Exactly solvable pieces for the spin-5/2 Heisenberg model on the square-hexagon-dodecagon lattice with the short diagonals of its hexagons, J = (1, 1, 1, 1)

Spins 5/2 sit on the infinite square-hexagon-dodecagon lattice with the short diagonals of its hexagons. Its 2D cell has twelve sites (A1 to A12), and A12(0,1) is A12 shifted by (0,1) cells. Each cell's 30 bonds form four symmetry classes:
class 1, J₁ = 1: A1–A7, A2–A5, A3–A4, A6–A11, A8–A12, A9–A10 (making dimers)
class 2, J₂ = 1: A1–A12(0,1), A2–A6, A3–A9(1,0), A4–A10(1,0), A5–A11, A7–A8(0,1) (making dimers)
class 3, J₃ = 1: A1–A2, A3–A7, A4–A5, A6–A9, A8–A11, A10–A12 (making dimers)
class 4, J₄ = 1: A1–A3, A1–A5, A2–A4, A2–A7, A3–A5, A4–A7, A6–A8, A6–A10, A8–A10, A9–A11, A9–A12, A11–A12 (short diagonals, making triangles)
H = Σ J Sᵢ·Sⱼ counts each bond once, with ħ = 1. Bound the ground-state energy per site, e.

Decimal bounds are rounded outwards (lower ones down, upper ones up). Gaps and percentages come from the printed numbers.

Let cₖ be the mean of ⟨S·S⟩ over class k. The classes have 1/2, 1/2, 1/2 and 1 bonds per site, so e = (1/2)c₁ + (1/2)c₂ + (1/2)c₃ + c₄. An operator inequality on a small piece, averaged over its symmetry copies, constrains c₁, c₂, c₃ and c₄ in any state. Minimizing e under such constraints gives a lower bound. A piece's sites are numbered as listed, and a sum of spins shares its letter with its quantum number.

Single bonds allow −35/4 ≤ c₁, c₂, c₃, c₄ ≤ 25/4, so e ≥ −175/8, with the optimum c = (−35/4, −35/4, −35/4, −35/4).

Stars.
(a) On the five-arm star {A1, A2, A3, A5, A7, A12(0,1)}, K = S₂+…+S₆ and T = S₁+K give S₁·K = (1/2)T(T+1) − (1/2)K(K+1) − 35/8, with minimum −135/4 at (K, T) = (25/2, 10) (next −125/4 at (23/2, 9), then −115/4 at (21/2, 8)). Its bonds 1–5 (class 1), 1–6 (class 2), 1–2 (class 3) and 1–3, 1–4 (class 4) give c₁ + c₂ + c₃ + 2c₄ ≥ −135/4, which the last optimum's −175/4 violates.
By (a), e = (1/2)(c₁ + c₂ + c₃ + 2c₄) ≥ −135/8, now at c = (−25/4, −35/4, −25/4, −25/4).

Simplices.
(b) On the triangle {A1, A3, A7}, T = S₁+S₂+S₃ gives S₁·S₂ + S₁·S₃ + S₂·S₃ = (1/2)T(T+1) − 105/8, with minimum −51/4 at T = 1/2 (next −45/4 at 3/2, then −35/4 at 5/2). Its bonds 1–3 (class 1), 2–3 (class 3) and 1–2 (class 4) give c₁ + c₃ + c₄ ≥ −51/4, which the last optimum's −75/4 violates.
(c) The triangle {A1, A3, A5} has the levels of (b). Its three bonds of class 4 give 3c₄ ≥ −51/4, which the last optimum's −75/4 violates.
By c₂ ≥ −35/4, (b) and (c), e = (1/2)c₂ + (1/2)(c₁ + c₃ + c₄) + (1/6)(3c₄) ≥ −35/8 − 51/8 − 17/8 = −103/8, now at c = (−25/4, −35/4, −9/4, −17/4).

Complete multipartite pieces.
(d) On the square pyramid {A1, A2, A3, A5, A7}, K = S₂+S₃, L = S₄+S₅ and T = S₁+K+L give S₁·K + S₁·L + K·L = (1/2)T(T+1) − (1/2)L(L+1) − (1/2)K(K+1) − 35/8, with minimum −34 at (K, L, T) = (5, 5, 1/2) (next −65/2 at (5, 5, 3/2)). Its bonds 1–5, 2–4 (class 1), 1–2, 3–5 (class 3) and 1–3, 1–4, 2–5, 3–4 (class 4) give 2c₁ + 2c₃ + 4c₄ ≥ −34, which the last optimum's −34 just meets.
They gain nothing, as c = (−25/4, −35/4, −9/4, −17/4) still satisfies all 6 inequalities kept for these pieces. The others aren't listed here.

Pieces with weighted inner bonds.
(e) On the 6-site piece {A1, A12(0,1), A2, A3, A5, A7}, K = S₃+S₄, L = S₅+S₆, M = K+L, N = S₂+M and T = S₁+N give 12S₁·N + 5K·L = 6T(T+1) − 6N(N+1) + (5/2)M(M+1) − (5/2)L(L+1) − (5/2)K(K+1) − 105/2, with minimum −330 at (K, L, M, N, T) = (5, 5, 5, 15/2, 5) and (5, 5, 6, 17/2, 6) (next −325 at (5, 5, 4, 13/2, 4) and (5, 5, 7, 19/2, 7)). Its bonds 1–6, 3–5 (class 1), 1–2 (class 2), 1–3, 4–6 (class 3) and 1–4, 1–5, 3–6, 4–5 (class 4), counted with their weights, give 17c₁ + 12c₂ + 17c₃ + 34c₄ ≥ −330, which the last optimum's −394 violates.
By c₂ ≥ −35/4 and (e), e = (5/34)c₂ + (1/34)(17c₁ + 12c₂ + 17c₃ + 34c₄) ≥ −175/136 − 165/17 = −1495/136, now at c = (−1405/476, −35/4, −2085/476, −1405/476).

Trial states give upper bounds.
Point the spins in a plane, with A1 at 0°, A2 at 120°, A3 at 120°, A4 at 0°, A5 at 240°, A6 at 300°, A7 at 240°, A8 at 180°, A9 at 180°, A10 at 60°, A11 at 60°, A12 at 300°, and turn them by 120° and 240° per cell along the two axes. Then c₁ = (25/4)cos 120°, c₂ = (25/4)cos 180°, c₃ = (25/4)cos 120° and c₄ = (25/4)cos 120°, so e ≤ −75/8 = −9.375.
Put A4, A5, A6, A7, A9 and A12 down and A1, A2, A3, A8, A10 and A11 up in every cell. Then 6 of 6, 6 of 6, 2 of 6 and 8 of 12 bonds are antiparallel, so c = (−25/4, −25/4, 25/12, −25/12) and e ≤ −175/24 < −7.2916.
On each antiparallel bond, with i up and j down, now apply exp(−2iθ SˣᵢSʸⱼ), and write s = sin θ, u = cos θ. These gates commute, and a partner of spin S shortens a site's mean spin by u^(2S). Summing 2S over a site's partners gives m = 15 (A1, A4, A8, A9) and 20 (A2, A3, A5, A6, A7, A10, A11, A12). With g = uᵐ⁻¹, a gated bond's ⟨S·S⟩ is multiplied by gᵢgⱼ + s(gᵢ + gⱼ), and any other's by u^(2S) for each partner that its ends don't share:
  c₁ = −(25/6)u³³ − (25/12)u³⁸ − (25/6)su¹⁴ − (25/3)su¹⁹
  c₂ = −(25/6)u³³ − (25/12)u³⁸ − (25/6)su¹⁴ − (25/3)su¹⁹
  c₃ = (25/6)u¹⁵ − (25/12)u³⁸ − (25/6)su¹⁹
  c₄ = (25/12)u¹⁵ − (25/12)u³³ − (25/12)u³⁸ − (25/12)su¹⁴ − (25/4)su¹⁹
At s = 0.06, c ≈ (−6.5982, −6.5982, 1.8685, −2.3649) and e ≤ −8.0288.
Or isolate the squares {A1, A8(0,1), A7, A12(0,1)}, {A2, A11, A5, A6} and {A3, A10(1,0), A4, A9(1,0)}, repeated in every cell. Rotation-averaged ground states make all other bonds vanish. On {A1, A8(0,1), A7, A12(0,1)}, K = S₁+S₂, L = S₃+S₄ and T = K+L give K·L = (1/2)T(T+1) − (1/2)L(L+1) − (1/2)K(K+1), with minimum −30 at (K, L, T) = (5, 5, 0). So e ≤ (−3 × 30)/12 = −15/2 = −7.5.

Each row keeps the pieces above it, except in the last column. Gaps run from the exact fractions above to the −75/8 of the coplanar state, relative to its magnitude.
pieces added | inequalities kept for these pieces (the strongest for each left side) | e ≥ | gap | e ≥ from these and single bonds
single bonds | 8 | −21.8750 | 133% | −21.8750
stars | 19 | −16.8750 | 80% | −16.8750
simplices | 2 | −12.8750 | 37% | −12.8750
complete multipartite pieces | 6 | −12.8750 | 37% | −12.8750
pieces with weighted inner bonds | 423 | −10.9927 | 17% | −10.9927
The last column also rests on:
  for complete multipartite pieces, e = (1/2)c₂ + (1/4)(2c₁ + 2c₃ + 4c₄) ≥ −35/8 − 17/2 = −103/8
Of the inequalities kept in all rows together, 445 aren't printed above, as no bound in the table needs them.

So −10.9927 ≤ e ≤ −9.3750. The coplanar state, with c = (−25/8, −25/4, −25/8, −25/8), leaves slack 5/2 in c₂ ≥ −35/4 and 85/2 in (e). Multiplied by 5/34 and 1/34, that is 23% and 77% of the gap of 55/34. With e ≤ −75/8, the inequalities above force c₂ ≤ −1.750; −4.250 ≤ c₄ ≤ 2.750.

Varying J₄ alone also uses:
  2c₁ + 2c₂ + 2c₃ + c₄ ≥ −145/4, from weights 2 (1–2, 1–3, 1–4) and 1 (3–4) on the tailed triangle {A1, A12(0,1), A2, A7}
  6c₂ + 17c₄ ≥ −445/4, from weights 6 (1–2, 1–3, 1–4) and 5 (3–4) on the tailed triangle {A1, A12(0,1), A3, A5}
  6c₁ + 6c₂ + 6c₃ + 5c₄ ≥ −445/4, from weights 6 (1–2, 1–3, 1–4) and 5 (3–4) on the tailed triangle {A1, A12(0,1), A2, A7}
  8c₁ + 8c₂ + 8c₃ + 5c₄ ≥ −575/4, from weights 8 (1–2, 1–3, 1–4) and 5 (3–4) on the tailed triangle {A1, A12(0,1), A2, A7}
  6c₁ + 6c₂ + 6c₃ + 22c₄ ≥ −170, from weights 6 (1–2, 1–3, 1–4, 1–5, 1–6) and 5 (3–4, 5–6) on the 6-site piece {A1, A12(0,1), A2, A7, A3, A5}
The bound is then a broken line:
J₄ | optimal c | e ≥
0 to 1/4 | (−35/4, −25/4, −25/4, 25/4) | −85/8 + (25/4)J₄
1/4 to 5/16 | (−17/4, −27/4, −31/4, 5/4) | −75/8 + (5/4)J₄
5/16 to 5/12 | (−11/4, −159/20, −111/20, −11/4) | −65/8 − (11/4)J₄
5/12 to 1 | (−1405/476, −35/4, −2085/476, −1405/476) | −7655/952 − (1405/476)J₄
1 to 17/12 | (−305/204, −35/4, −985/204, −235/68) | −1025/136 − (235/68)J₄
17/12 to 11/6 | (−10/51, −27/4, −625/102, −283/68) | −889/136 − (283/68)J₄
11/6 to 2 | (0, −25/4, −13/2, −17/4) | −51/8 − (17/4)J₄